Driven Jaynes–Cummings model with a Stark term: bounds on ⟨a†a⟩

A doublet (σz = ±1, σ₊ = σ₋† = |↑⟩⟨↓|) couples to an untruncated oscillator a. In units of a's quantum,
H = a†a + σz − 0.5σz a†a + 0.8(aσ₊ + a†σ₋) + 0.25(σ₊ + σ₋).
Enclose ⟨a†a⟩ in the lowest of the states that H connects to |0,↓⟩ (no quanta).

Bounds are rounded outwards (lower ones down, upper ones up), and pivots are rounded down. Widths come from the printed numbers.

aσ₊ annihilates |0,↓⟩, and σ₊ and a†σ₋ alternately generate |0,↓⟩, |0,↑⟩, |1,↓⟩, |1,↑⟩, |2,↓⟩, …. In this chain d(n) = ⟨n|H|n⟩ and β(n) = ⟨n−1|H|n⟩², counting sites from 0.
|j,↓⟩: d(2j) = j − 1 + 0.5j = 1.5j − 1, β(2j) = 0.64j.
|j,↑⟩: d(2j+1) = j + 1 − 0.5j = 0.5j + 1, β(2j+1) = 0.0625.
Thus d = −1, 1, 0.5, 1.5, 2, 2, 3.5, 2.5, … and β = 0, 0.0625, 0.64, 0.0625, 1.28, 0.0625, 1.92, 0.0625, ….

The lowest state is a trial state for H + εa†a, whose lowest level therefore obeys E(ε) ≤ E(0) + ε⟨a†a⟩. So E(0) is needed from above, and E(±ε) from below. The state ψ = (100, −15, 8, −1) has Σψ² = 10290 and Σdψ² = −10000 + 225 + 32 + 1.5 = −9741.5, and the links subtract 2(1500√0.0625 + 120√0.64 + 8√0.0625) ≥ 946, so ⟨H⟩ ≤ (−9741.5 − 946)/10290 ≤ −1.0386. Its own value of a†a, (64 + 1)/10290 ≈ 0.00632, is no bound.

For ε = 0.05, d(2j) = 1.55j − 1 and d(2j+1) = 0.55j + 1. For any weight q > 0, a link can lower the energy by at most qψ(n)² + (β/q)ψ(n−1)², by a completed square. So H ≥ diag R, with R(n) = d(n) − q(n) − β(n+1)/q(n+1) and q(0) = 0. The weights q(2j) = 1.25j and q(2j+1) = 1.25 give
R(2j) = 1.55j − 1 − 1.25j − 0.05 = 0.3j − 1.05,
R(2j+1) = 0.55j + 1 − 1.25 − 0.512 = 0.55j − 0.762.
Beyond site 3, R(n) ≥ R(4) = −0.45 ≥ x = −1.0385, so there the pivots of H − x, eliminated inwards by p(n) = d(n) − x − β(n+1)/p(n+1), are at least q(n). From q(4) = 2.5, rounding down:
p(3): 2.5885 − 1.28/2.5 → 2.0765
p(2): 1.5885 − 0.0625/2.0765 → 1.5584
p(1): 2.0385 − 0.64/1.5584 → 1.6278
p(0): 0.0385 − 0.0625/1.6278 → 0.0001
All are positive, so E(0.05) ≥ −1.0385.

For ε = −0.05, d(2j) = 1.45j − 1 and d(2j+1) = 0.45j + 1. The same q gives R(2j) = 0.2j − 1.05 and R(2j+1) = 0.45j − 0.762. Beyond site 3, R(n) ≥ R(4) = −0.65 ≥ x = −1.0392, and from q(4) = 2.5:
p(3): 2.4892 − 1.28/2.5 → 1.9772
p(2): 1.4892 − 0.0625/1.9772 → 1.4575
p(1): 2.0392 − 0.64/1.4575 → 1.6
p(0): 0.0392 − 0.0625/1.6 → 0.0001
So E(−0.05) ≥ −1.0392.

Hence ⟨a†a⟩ ≥ (−1.0385 + 1.0386)/0.05 = 0.002 and ⟨a†a⟩ ≤ (−1.0386 + 1.0392)/0.05 = 0.012. With more digits in the energies, and ⟨a†a⟩ ≈ 0.00665 as the scale:
last site kept | ε | lower | upper | width/⟨a†a⟩
1 | ±0.1 | −0.11 | 0.11 | 33
1 | ±0.01 | −1.02 | 1.02 | 307
1 | ±0.001 | −10.2 | 10.2 | 3068
3 | ±0.1 | 0.0057 | 0.0077 | 0.30
3 | ±0.01 | 0.0025 | 0.0108 | 1.2
3 | ±0.001 | −0.034 | 0.048 | 12
6 | ±0.1 | 0.0061 | 0.0073 | 0.18
6 | ±0.01 | 0.00659 | 0.00671 | 0.018
6 | ±0.001 | 0.006646 | 0.006660 | 0.0021

The curvature −E″(0) ≈ 0.011 adds about 0.011|ε| to the width at small ε, while errors in the energies are divided by |ε|. From the row with last site 6 and ε = ±0.001, 0.006646 ≤ ⟨a†a⟩ ≤ 0.006660.